Closed-form bounds for a C₁₈H₁₂ hydrocarbon with four hexagons in the Hubbard model

The molecule is C₁₈H₁₂, with the SMILES C=C1C2=CC=CC=C2C2=CC=CC3=C2C1=CC=C3. Its 18 carbons, numbered in that order, have one π orbital each, and the 21 bonds are 1–2–…–18, 2–15, 3–8, 9–14 and 13–18. The Hamiltonian is H = −t Σ hᵢⱼ + U Σ nᵢ↑nᵢ↓, where hᵢⱼ = Σσ (c†ᵢσ cⱼσ + h.c.) hops along a bond. Here t = 1 and U = 2.4, so energies are in units of t.

We bracket E₀, the lowest energy of this finite lattice model with 18 π electrons, from the bond graph and its spectrum. Working figures are rounded, while bounds come from interval arithmetic.

Bounds are rounded outwards (lower ones down, upper ones up), and working figures to the nearest. Gaps and percentages come from the printed bounds.

The graph is bipartite, with the nine atoms 1, 3, 5, 7, 9, 11, 13, 15 and 17 on one sublattice and nine on the other, so by Lieb's theorem the ground state has spin 0. Its adjacency matrix A has no zero eigenvalues, and the eigenvalues are ±x, where y = x² solves y⁹ − 21y⁸ + 179y⁷ − 810y⁶ + 2134y⁵ − 3373y⁴ + 3168y³ − 1674y² + 432y − 36 = 0. So x = 2.5511, 2.0824, 1.8250, 1.5317, 1.2911, 1 (twice), 0.8151 and 0.3839. Dropping the repulsion gives E₀ ≥ −2Σx ≥ −24.961.

Langer and Mattis's bound splits H − 10.8 by spin, into two copies of Tσ + 0.6Σsᵢ(nᵢσ − ½), where Tσ is one spin's hopping and sᵢ = 2nᵢ,−σ − 1 = ±1 is conserved. With s the diagonal matrix of those signs, each is at least −½tr√(A² + 0.36 − 0.6(As + sA)). Changing sign on one sublattice reverses only the last term, so by concavity it can be dropped:
E₀ ≥ 10.8 − tr√(A² + 0.36) ≈ 10.8 − 2(2.6207 + 2.1671 + 1.9211 + 1.6450 + 1.4237 + 2×1.1662 + 1.0121 + 0.7123) = −16.8688, and the certified bound is E₀ ≥ −16.869.

Counting closed walks avoids the eigenvalues. From tr A² = 42, Jensen's inequality gives E₀ ≥ 10.8 − 18√(7/3 + 0.36) ≥ −18.741. The graph has 21 bonds, 31 two-bond paths, 47 three-bond paths, seven three-armed stars and four 6-cycles, so tr A⁴ = 2×21 + 4×31 = 166 and tr A⁶ = 2×21 + 12×31 + 6×47 + 12×7 + 12×4 = 828. The Gauss rule with these moments of y = x² has nodes at the roots of 306y² − 1983y + 1805, 1.0954 and 5.3850, with weights 12.8054 and 5.1946. It can only overestimate √(y + 0.36), whose fourth derivative is negative, so E₀ ≥ −17.100, which recovers 88% of the 1.872 that Jensen lost.

For upper bounds, let the two spins fill the negative levels of −A with opposite staggered potentials ±Δ. At Δ = 0.4, with ω = √(x² + Δ²), each eigenvalue ±x contributes −x²/ω to the hopping energy and Δ/ω to the total staggered moment.

x | eigenvalues | ω | x²/ω | Δ/ω
2.5511 | 2 | 2.5823 | 2.5203 | 0.1549
2.0824 | 2 | 2.1205 | 2.0450 | 0.1886
1.8250 | 2 | 1.8683 | 1.7827 | 0.2141
1.5317 | 2 | 1.5831 | 1.4820 | 0.2527
1.2911 | 2 | 1.3516 | 1.2333 | 0.2959
1.0000 | 4 | 1.0770 | 0.9285 | 0.3714
0.8151 | 2 | 0.9080 | 0.7317 | 0.4405
0.3839 | 2 | 0.5544 | 0.2658 | 0.7215

The hopping energy is −23.8356, and the moment per atom is m = 0.33456. Each atom's double occupancy is (1 − mᵢ²)/4, and uneven moments only lower the total, so this spin-density wave's repulsion is at most 10.8(1 − m²) ≈ 9.5912, and E₀ ≤ −14.244. A self-consistent unrestricted determinant reaches −14.305, with |n↑ − n↓| = 0.68 (1), 0.40 (18), 0.39 (12, 16), 0.37 (10), 0.36 (2), 0.33 (4, 17), 0.32 (7, 11), 0.31 (6), 0.30 (5), 0.29 (15), 0.28 (9), 0.27 (3), 0.26 (8), 0.24 (13) and 0.23 (14) on the atoms in brackets.

The free determinant Φ can also be mixed with Σ(nᵢ↑ − ½)(nᵢ↓ − ½)Φ. Φ's bond orders pᵢⱼ = (sign A)ᵢⱼ are 0.813 (1–2), 0.398 (2–3), 0.401 (2–15), 0.617 (3–4), 0.570 (3–8), 0.678 (4–5), 0.647 (5–6), 0.679 (6–7), 0.613 (7–8), 0.407 (8–9), 0.649 (9–10), 0.528 (9–14), 0.626 (10–11), 0.709 (11–12), 0.552 (12–13), 0.526 (13–14), 0.552 (13–18), 0.529 (14–15), 0.650 (15–16), 0.626 (16–17) and 0.709 (17–18). Before rounding, they have Σp⁴ = 3.177 over all pairs and Σp³ = 4.809 over bonds. By Wick's theorem the new state has norm² v = (18 + 2×3.177)/16 = 1.522, and lies (24.961 + 2×4.809)/(4v) = 5.680 above Φ. This two-state mixture has about −14.161 + 2.840 − √(2.840² + 5.76v), and gives E₀ ≤ −15.423.

With the two-state mixture, −16.869 ≤ E₀ ≤ −15.423, a gap of 9.4% of that state's binding energy from separate atoms. The ground state is also a trial state at any other U′, with energy E₀ + (U′ − 2.4)D, where D = Σ⟨nᵢ↑nᵢ↓⟩. Langer and Mattis's bound is −22.845 at U′ = 0.5 and −11.349 at U′ = 5.5, so (−11.349 + 15.423)/3.1 ≤ D ≤ (−15.423 + 22.845)/1.9. The mean double occupancy D/18 therefore lies between 0.073 and 0.218.